Li²⁺ in a spherical cavity: hypervirial bounds

In atomic units, H = −½∇² − 3/r acts in the 3D continuum region r < 1.5, with ψ = 0 at r = 1.5. Use moments of the density to locate E, the second level with ℓ = 1, and its force on the wall at r = R = 1.5, meaning −∂E/∂R at fixed potential. Levels are counted within that sector.

Bounds, including intermediate ones, are rounded outwards (lower ones down, upper ones up). Gaps come from the printed numbers.

With r = 1.5x and e = 4.5E, u = r × (radial function) obeys −u″ + Qu = eu, where Q = 2/x² − 9/x. Let ∫u² dx = 1 and w = u′(1)². For g(0) = 0, the commutator with g∂ + ∂g gives ⟨Dg⟩ = g(1)w, where Dg = ½g‴ + 2(e − Q)g′ − Q′g. So
  g = x: w = 2e + 9⟨1/x⟩
  g = x²: w = 4e⟨x⟩ − 4⟨1/x⟩ + 27
  g = x³: w = 6e⟨x²⟩ − 5 + 45⟨x⟩
  g = x⁴: w = 8e⟨x³⟩ + 63⟨x²⟩
  g = x⁵: w = 10e⟨x⁴⟩ + 14⟨x²⟩ + 81⟨x³⟩
  g = x⁶: w = 12e⟨x⁵⟩ + 40⟨x³⟩ + 99⟨x⁴⟩
  g = x⁷: w = 14e⟨x⁶⟩ + 81⟨x⁴⟩ + 117⟨x⁵⟩
  g = x⁸: w = 16e⟨x⁷⟩ + 140⟨x⁵⟩ + 135⟨x⁶⟩
If Dg > 0 inside and g(1) ≤ 0, the two sides have opposite signs, so no level has that e. Dg is linear in e, so checking two energies excludes all between. The windows below are placed knowing the levels, from local-energy bounds.

g = x + 2x² − 118x³ + 503x⁴ − 826x⁵ + 598x⁶ − 160x⁷ has g(1) = 0 and
  x·Dg = e(2x + 8x² − 708x³ + 4024x⁴ − 8260x⁵ + 7176x⁶ − 2240x⁷) + 1 + 644x − 5310x² + 20125x³ − 42986x⁴ + 46242x⁵ − 18720x⁶.
At e = 11 that is 1 + 666x − 5222x² + 12337x³ + 1278x⁴ − 44618x⁵ + 60216x⁶ − 24640x⁷, which stays above 0.29 on 0 < x < 1, coming closest near x = 0.64.
At e = 18 that is 1 + 680x − 5166x² + 7381x³ + 29446x⁴ − 102438x⁵ + 110448x⁶ − 40320x⁷, which stays above 0.61 on 0 < x < 1, coming closest near x = 0.30.
This excludes 11 ≤ e ≤ 18.

g = x − 6x² + 94x³ − 923x⁴ + 3648x⁵ − 7066x⁶ + 7225x⁷ − 3761x⁸ + 788x⁹ has g(1) = 0 and
  x·Dg = e(2x − 24x² + 564x³ − 7384x⁴ + 36480x⁵ − 84792x⁶ + 101150x⁷ − 60176x⁸ + 14184x⁹) + 33 − 632x + 4230x² − 7077x³ + 12848x⁴ − 114309x⁵ + 318785x⁶ − 334375x⁷ + 120564x⁸.
At e = 22 that is 33 − 588x + 3702x² + 5331x³ − 149600x⁴ + 688251x⁵ − 1546639x⁶ + 1890925x⁷ − 1203308x⁸ + 312048x⁹, which stays above 2.2 on 0 < x < 1, coming closest near x = 0.60.
At e = 27 that is 33 − 578x + 3582x² + 8151x³ − 186520x⁴ + 870651x⁵ − 1970599x⁶ + 2396675x⁷ − 1504188x⁸ + 382968x⁹, which stays above 3.2 on 0 < x < 1, coming closest near x = 0.32.
This excludes 22 ≤ e ≤ 27.

Local-energy bounds show that the second level is the only one between e = 27 and 66, with the next Δ ≈ 56.4 higher. For each degree of g, linear programs extend chains of excluded windows inwards from those two values until the steps become small, each aimed part of the way to the known level and checked exactly. On what is left, any g with g(1) = 1 puts w between the extremes of Dg.
degree | new windows | e ≥ | e ≤ | gap/Δ | w ≥ | w ≤ | seconds
4 | 0 | 27 | 66 | 0.69 | – | – | 0.05
6 | 0 | 27 | 66 | 0.69 | – | – | 0.07
8 | 0 | 27 | 66 | 0.69 | – | – | 0.09
10 | 5 | 34 | 66 | 0.57 | – | – | 0.3
12 | 13 | 36.8 | 39.1 | 0.041 | 96.1 | 100.5 | 0.6
14 | 16 | 37.83 | 37.99 | 0.0028 | 98.09 | 98.40 | 0.9
16 | 19 | 37.8833 | 37.8861 | 5.0e-5 | 98.1899 | 98.1955 | 1
The best of these give 8.41851 ≤ E ≤ 8.41914, and the force w/(2R³) = w/6.75 lies between 14.54665 and 14.54749.

The eigenfunction has e ≈ 37.88, ⟨1/x⟩ ≈ 2.491, ⟨x⟩ ≈ 0.5356 and ⟨x²⟩ ≈ 0.3480 (uncertified), so the first relation reads w ≈ 75.76 + 22.42 ≈ 98.2.